Rotating before bounding: the cluster model in a field on a tetrahedron

Each site has a spin ½ with Pauli matrices X, Y, Z, and a string is a product of these. Enclose the lowest eigenvalue E₀ of
  H = −2X₁Z₂Z₃Z₄ − 2Z₁X₂Z₃Z₄ − 4Z₁Z₂X₃Z₄ − 2Z₁Z₂Z₃X₄ − 3X₁ − X₂ − X₃ − X₄

Bounds, including intermediate ones, are rounded outwards (lower ones down, upper ones up). Percentages come from the rounded numbers as printed.

A sum Σ aP of mutually anticommuting strings squares to Σ a², so it is at least −√(Σ a²). Splitting the terms into such groups,
  −3X₁ − 4Z₁Z₂X₃Z₄ ≥ −√(9 + 16) = −5
  −X₂ − 2Z₁Z₂Z₃X₄ ≥ −√(1 + 4) = −√5
  −X₃ − 2Z₁X₂Z₃Z₄ ≥ −√(1 + 4) = −√5
  −X₄ − 2X₁Z₂Z₃Z₄ ≥ −√(1 + 4) = −√5
and E₀ ≥ −5 − 3√5 ≥ −11.7083.

A unitary U = exp(iθG/2) keeps the spectrum but changes this bound, so G and θ can be chosen to improve it. A string P that anticommutes with G becomes U†PU = cP + i·sPG, where c = cos θ and s = sin θ. G = Y₁Z₂X₃Z₄ with c = 0.6, s = 0.8 sends
  −2Z₁X₂Z₃Z₄ → −1.2Z₁X₂Z₃Z₄ − 1.6X₁Y₂Y₃, −4Z₁Z₂X₃Z₄ → −2.4Z₁Z₂X₃Z₄ − 3.2X₁, −2Z₁Z₂Z₃X₄ → −1.2Z₁Z₂Z₃X₄ − 1.6X₁Y₃Y₄, −3X₁ → −1.8X₁ + 2.4Z₁Z₂X₃Z₄, −X₂ → −0.6X₂ − 0.8Y₁Y₂X₃Z₄, −X₄ → −0.6X₄ − 0.8Y₁Z₂X₃Y₄
and gives H′ = −2X₁Z₂Z₃Z₄ − 1.2Z₁X₂Z₃Z₄ − 1.6X₁Y₂Y₃ − 5X₁ − 1.2Z₁Z₂Z₃X₄ − 1.6X₁Y₃Y₄ − 0.6X₂ − 0.8Y₁Y₂X₃Z₄ − X₃ − 0.6X₄ − 0.8Y₁Z₂X₃Y₄.

Grouping again,
  −5X₁ − 1.2Z₁Z₂Z₃X₄ − 0.8Y₁Z₂X₃Y₄ ≥ −5.204
  −0.6X₂ − 1.6X₁Y₂Y₃ ≥ −1.709
  −X₃ − 2X₁Z₂Z₃Z₄ ≥ −2.237
  −0.6X₄ − 0.8Y₁Y₂X₃Z₄ − 1.2Z₁X₂Z₃Z₄ − 1.6X₁Y₃Y₄ ≥ −2.237
so E₀ ≥ −11.387.

For an upper bound, use the original H and start from the state with Z₁Z₂Z₃X₄ = Z₁Z₂X₃Z₄ = Z₁X₂Z₃Z₄ = X₁Z₂Z₃Z₄ = 1. Apply U for
  G = Y₁Z₂X₃Z₄, c₁ = 12/13, s₁ = −5/13
Only products of the fixed strings have nonzero means in the starting state, so ⟨X₁Z₂Z₃Z₄⟩ = 1, ⟨Z₁X₂Z₃Z₄⟩ = ⟨Z₁Z₂X₃Z₄⟩ = ⟨Z₁Z₂Z₃X₄⟩ = c₁ = 12/13, ⟨X₁⟩ = −s₁ = 5/13, ⟨X₂⟩ = ⟨X₃⟩ = ⟨X₄⟩ = 0. This gives ⟨H⟩ = −2 − 2·(12/13) − 4·(12/13) − 2·(12/13) − 3·(5/13) = −137/13 ≤ −10.5384.

Hence −11.387 ≤ E₀ ≤ −10.5384, a gap of 8.1% of the trial energy's depth below the spectrum's mean (at 0). Numerically (uncertified) E₀ ≈ −10.7967, so the lower bound has 70% of the slack.